Lower bounds from smaller clusters, for an exciton on a neutral double donor with hole mass 2 and electron mass 1 in a plane

Five point charges move in a continuous plane, with H = Σ pᵢ²/2mᵢ + Σᵢ<ⱼ qᵢqⱼ/rᵢⱼ and ħ = 1. Particles 1 to 5 have charges +2, +1, −1, −1, −1 and masses ∞, 2, 1, 1, 1. E is the bottom of the spectrum. No exclusion principle is imposed, as if identical particles were bosons or all had different internal states. Labels such as 13 name groups of particles. Bound E by splitting H.

Bounds are rounded outwards (lower ones down, upper ones up), with each ν in the sums over pairs rounded down. Gaps, and percentages of them, come from the printed numbers.

If H is split into pieces, E is at least the sum of their ground energies. An attraction −g/r with kinetic energy νk²/2, where the momentum k is conjugate to the separation, has the ground energy −2g²/ν. An isolated pair has ν = 1/mᵢ + 1/mⱼ:
attracting pairs | g | ν | energy alone
13, 14, 15 | 2 | 1 | −8
23, 24, 25 | 1 | 1.5 | −4/3

Drop the repulsions (12, 34, 35, 45) and divide each particle's kinetic energy equally among its attractions. Rounded down, the pairs get ν₁₃ = ν₁₄ = ν₁₅ = 0.5; ν₂₃ = ν₂₄ = ν₂₅ = 2/3, so E ≥ −2[3 × 4/0.5 + 3 × 1/(2/3)] = −57.000. Better, particle 2 gives 1/3 to 23, 1/3 to 24 and 1/3 to 25; 3 gives 0.78 to 13 and 0.22 to 23; 4 gives 0.78 to 14 and 0.22 to 24; 5 gives 0.78 to 15 and 0.22 to 25. Then ν₁₃ = ν₁₄ = ν₁₅ = 0.78; ν₂₃ = ν₂₄ = ν₂₅ = 0.3866, and E ≥ −2[3 × 4/0.78 + 3 × 1/0.3866] ≥ −46.290.

Any combination Σcₙpₙ with cⱼ − cᵢ = 1 (and c₁ = 0) is conjugate to the separation of i and j. A semidefinite program picks
k₁₃ = 0.123p₂ + p₃ + 0.018p₄ + 0.018p₅, ν₁₃ = 0.858
k₁₄ = 0.123p₂ + 0.018p₃ + p₄ + 0.018p₅, ν₁₄ = 0.858
k₁₅ = 0.123p₂ + 0.018p₃ + 0.018p₄ + p₅, ν₁₅ = 0.858
k₂₃ = −0.515p₂ + 0.485p₃ − 0.058p₄ − 0.058p₅, ν₂₃ = 0.577
k₂₄ = −0.515p₂ − 0.058p₃ + 0.485p₄ − 0.058p₅, ν₂₄ = 0.577
k₂₅ = −0.515p₂ − 0.058p₃ − 0.058p₄ + 0.485p₅, ν₂₅ = 0.577
To three decimals, Σνk² is 0.498p₂² + 0.998p₃² + 0.998p₄² + 0.998p₅² − 0.001p₂·p₃ − 0.001p₂·p₄ − 0.001p₂·p₅ + 0.001p₃·p₄ + 0.001p₃·p₅ + 0.001p₄·p₅, and twice the kinetic energy is 0.5p₂² + p₃² + p₄² + p₅². Unrounded, the latter minus the former is positive semidefinite. So E ≥ −2[3 × 4/0.858 + 3 × 1/0.577] ≥ −38.371.

A triple can also keep part of a repulsion. Each takes a positive part of the kinetic form, which fixes its three ν (rounded here, with their shares of the isolated values; the rest of each is spent in triples that lack that pair). Its energy is at least inf (hφ)/φ for its Hamiltonian h and any φ > 0 (Barta). Here log φ is a polynomial of 255 terms in compactified distances, and Bernstein expansions verify the infimum. With optimized shares:
134 (and likewise 135, 145): potential −0.76/r₁₃ − 0.76/r₁₄ + 0.93/r₃₄, with ν₁₃ = 0.3368 (34%), ν₁₄ = 0.3368 (34%), ν₃₄ = 0.5603 (28%). Its pair 13 alone would have −3.430, and the triple is above −3.4859.
234 (and likewise 235, 245): potential −0.055/r₂₃ − 0.055/r₂₄ + 0.07/r₃₄, with ν₂₃ = 0.04392 (2.9%), ν₂₄ = 0.04392 (2.9%), ν₃₄ = 0.00363 (0.18%). Its pair 23 alone would have −0.1378, and the triple is above −0.1496.
123 (and likewise 124, 125): potential −0.48/r₁₃ − 0.89/r₂₃ + (2/3)/r₁₂, with ν₁₃ = 0.3144 (31%), ν₂₃ = 0.7449 (50%), ν₁₂ = 0.1180 (24%). Its pair 23 alone would have −2.127, and the triple is above −2.2912.
So E ≥ −3 × 3.4859 − 3 × 0.1496 − 3 × 2.2912 ≥ −17.781.

From above, 300 correlated Gaussians give E ≤ −14.739, in ball arithmetic. Relative to that energy:
pieces | E ≥ | gap | seconds
pairs, equal shares | −57.000 | 287% | –
pairs, tuned shares | −46.290 | 214% | –
pairs, mixed momenta | −38.371 | 160% | 0.03
triples | −17.781 | 21% | 220
Thus −17.781 ≤ E ≤ −14.739, from the row for triples. Triples close 87% of the gap that pairs leave.

The rest is uncertified. The triples' own trial energies add up to −17.504, so up to about 9.1% of their gap comes from bounding them, and the rest from the splitting. With the repulsions dropped, the best triples would give about −36.4. In the Gaussian state the repulsion is 4.12 (12) and 8.61 (34, 35, 45), or 54% of the pairs' gap of 23.632. Each triple's mean in that state exceeds its bound. The last column is the loss, relative to |E|, of the best splitting without that triple and its copies.
triple | mean | excess, over all copies | loss without it
134 (×3) | −3.0526 | 1.2999 | 53%
234 (×3) | 0.0083 | 0.4737 | 1.8%
123 (×3) | −1.8689 | 1.2669 | 47%

The relaxations' optimal ⟨1/r⟩, beside the Gaussian state's:
pairs | coupling | pairs' optimum | triples' optimum | Gaussians
12 | +2 | dropped | 2.1 | 2.06
13, 14, 15 | −2 | 9.32 | 5.5 | 5.80
23, 24, 25 | −1 | 6.93 | 3.7 | 2.47
34, 35, 45 | +1 | dropped | 1.6 | 2.87